The low levels of Li₂H₆¹¹⁺ as a piece of the square lattice

Nuclei 1–8, of charges 1, 3, 1, 1, 1, 1, 3, 1, are fixed in the xy plane at (0,0), (1,0), (1,1), (2,1), (2,2), (3,2), (3,3) and (4,3), in units of 0.6. An electron in ℝ³, at distances r₁, …, r₈ from them, has H = −½Δ − 1/r₁ − 3/r₂ − 1/r₃ − 1/r₄ − 1/r₅ − 1/r₆ − 3/r₇ − 1/r₈ in atomic units. Which levels lie below −5.78, and in what order?

Bounds are rounded outwards (lower ones down, upper ones up). Gaps come from the printed bounds.

The point group C₂h makes the sites within {1,8}, {2,7}, {3,6} and {4,5} equivalent. Its 4 symmetry sectors are named here by a function that belongs to each, about the centroid, (s) being the invariant one. The second level of (s) is called 2(s). One s orbital on each of the 8 sites spans 4×(s) and 4×(x), and the 24 p orbitals span 8×(s), 8×(x), 4×(z) and 4×(xz).

The table gives the distances Rᵢⱼ and, from their unrounded values, the potential of the other charges Zⱼ and ⟨H⟩ (rounded up) in each nucleus's own 1s orbital.
site | to 1 | to 2 | to 3 | to 4 | to 5 | to 6 | to 7 | to 8 | Σ Zⱼ/Rᵢⱼ | 1s energy
1 | 0 | 0.6 | 0.849 | 1.34 | 1.70 | 2.16 | 2.55 | 3 | 9.49 | −6.95
2 | 0.6 | 0 | 0.6 | 0.849 | 1.34 | 1.70 | 2.16 | 2.55 | 7.63 | −11.8
3 | 0.849 | 0.6 | 0 | 0.6 | 0.849 | 1.34 | 1.70 | 2.16 | 12.0 | −8.18
4 | 1.34 | 0.849 | 0.6 | 0 | 0.6 | 0.849 | 1.34 | 1.70 | 11.6 | −8.38

By Birman–Schwinger, the levels below −(3.4)²/2 are as many as the eigenvalues above 3.4 of Σ ZᵢPᵢₙ/n, where Zᵢ is site i's charge and Pᵢₙ projects on its shell n of Sturmians (hydrogen orbitals with exponent 3.4) in the inner product of −½Δ + 5.78. Past shell N, replacing 1/n by 0 can only lower that count, and by 1/(N+1) only raise it. The larger count is finite once 12/(N+1) < 3.4, from N = 3 on. Interval arithmetic gives these numbers of levels in each sector, and of states in all:
N | (s) | (x) | (z) | (xz) | states | time
2 | ≥1 | ≥1 | ≥0 | ≥0 | ≥2 | 8 ms
3 | 2–9 | 1–8 | 0–2 | 0–2 | 3–21 | 20 ms
4 | 2–5 | 2–5 | 1 | 0–1 | 5–12 | 30 ms
6 | 3–4 | 2–4 | 1 | 1 | 7–10 | 80 ms
8 | 4 | 3 | 1 | 1 | 9 | 0.3 s
So exactly 9 states, not counting spin, lie below −5.78.

Moving the exponent from 3.4 until a count changes encloses each level E.
level | N=4 (0.2 s) | N=6 (0.3 s) | N=10 (3.0 s) | functions | last gap/(−E)
1(s) | [−14.0, −10.7] | [−13.0, −11.8] | [−12.60, −12.39] | 880 | 2%
2(s) | [−10.5, −7.4] | [−9.91, −8.66] | [−9.64, −9.42] | 880 | 2%
3(s) | [−7.92, −4.83] | [−7.08, −6.19] | [−6.85, −6.72] | 880 | 2%
4(s) | [−6.90, −4.67] | [−6.19, −5.66] | [−6.018, −5.923] | 880 | 2%
1(x) | [−13.8, −9.6] | [−12.7, −11.0] | [−12.25, −11.95] | 880 | 3%
2(x) | [−8.43, −6.52] | [−7.85, −7.45] | [−7.743, −7.688] | 880 | 0.7%
3(x) | [−8.09, −4.25] | [−7.24, −5.76] | [−6.94, −6.74] | 880 | 3%
1(z) | [−7.69, −6.28] | [−7.39, −7.14] | [−7.336, −7.313] | 660 | 0.3%
1(xz) | [−7.08, −4.39] | [−6.47, −5.86] | [−6.343, −6.281] | 660 | 1%
Of 27 pairs of levels in different sectors, these columns order 9, 20 and 26. N = 10 proves 1(s) < 1(x) < 2(s) < 2(x) < 1(z) < (3(x), 3(s), overlapping) < 1(xz) < 4(s).

The counts are also what Lehmann's method needs. If (H−λ)(H+5.78) is negative on the span of m independent trial functions of a sector, the top m of its counted levels lie above λ. With Ritz's upper bounds, even-tempered s, p, d and f Gaussians of that symmetry give
1(s) in [−12.527257, −12.527180], 2(s) in [−9.568679, −9.568597], 3(s) in [−6.81110, −6.81096] and 4(s) in [−5.98716, −5.98623] (428 functions, 35 s);
1(x) in [−12.144872, −12.144780], 2(x) in [−7.726433, −7.726374] and 3(x) in [−6.88297, −6.88277] (428 functions, 35 s).
Taking the better of each pair of bounds, 1(s) < 1(x) < 2(s) < 2(x) < 1(z) < 3(x) < 3(s) < 1(xz) < 4(s).

The first excitation, to 1(x), costs between 0.382 and 0.383.

With all lengths times 0.5, N = 10 gives 1(s) in [−20.129, −20.075], 1(x) in [−17.32, −17.19], 2(s) in [−11.23, −11.10], 2(x) in [−10.980, −10.963], 1(z) in [−10.6143, −10.6050], 3(x) in [−7.482, −7.409], 3(s) in [−8.387, −8.314], 1(xz) in [−7.728, −7.702] and 4(s) in [−8.029, −7.991]. So on the way 3(x) crosses 3(s), 3(x) crosses 1(xz), 3(x) crosses 4(s) and 1(xz) crosses 4(s).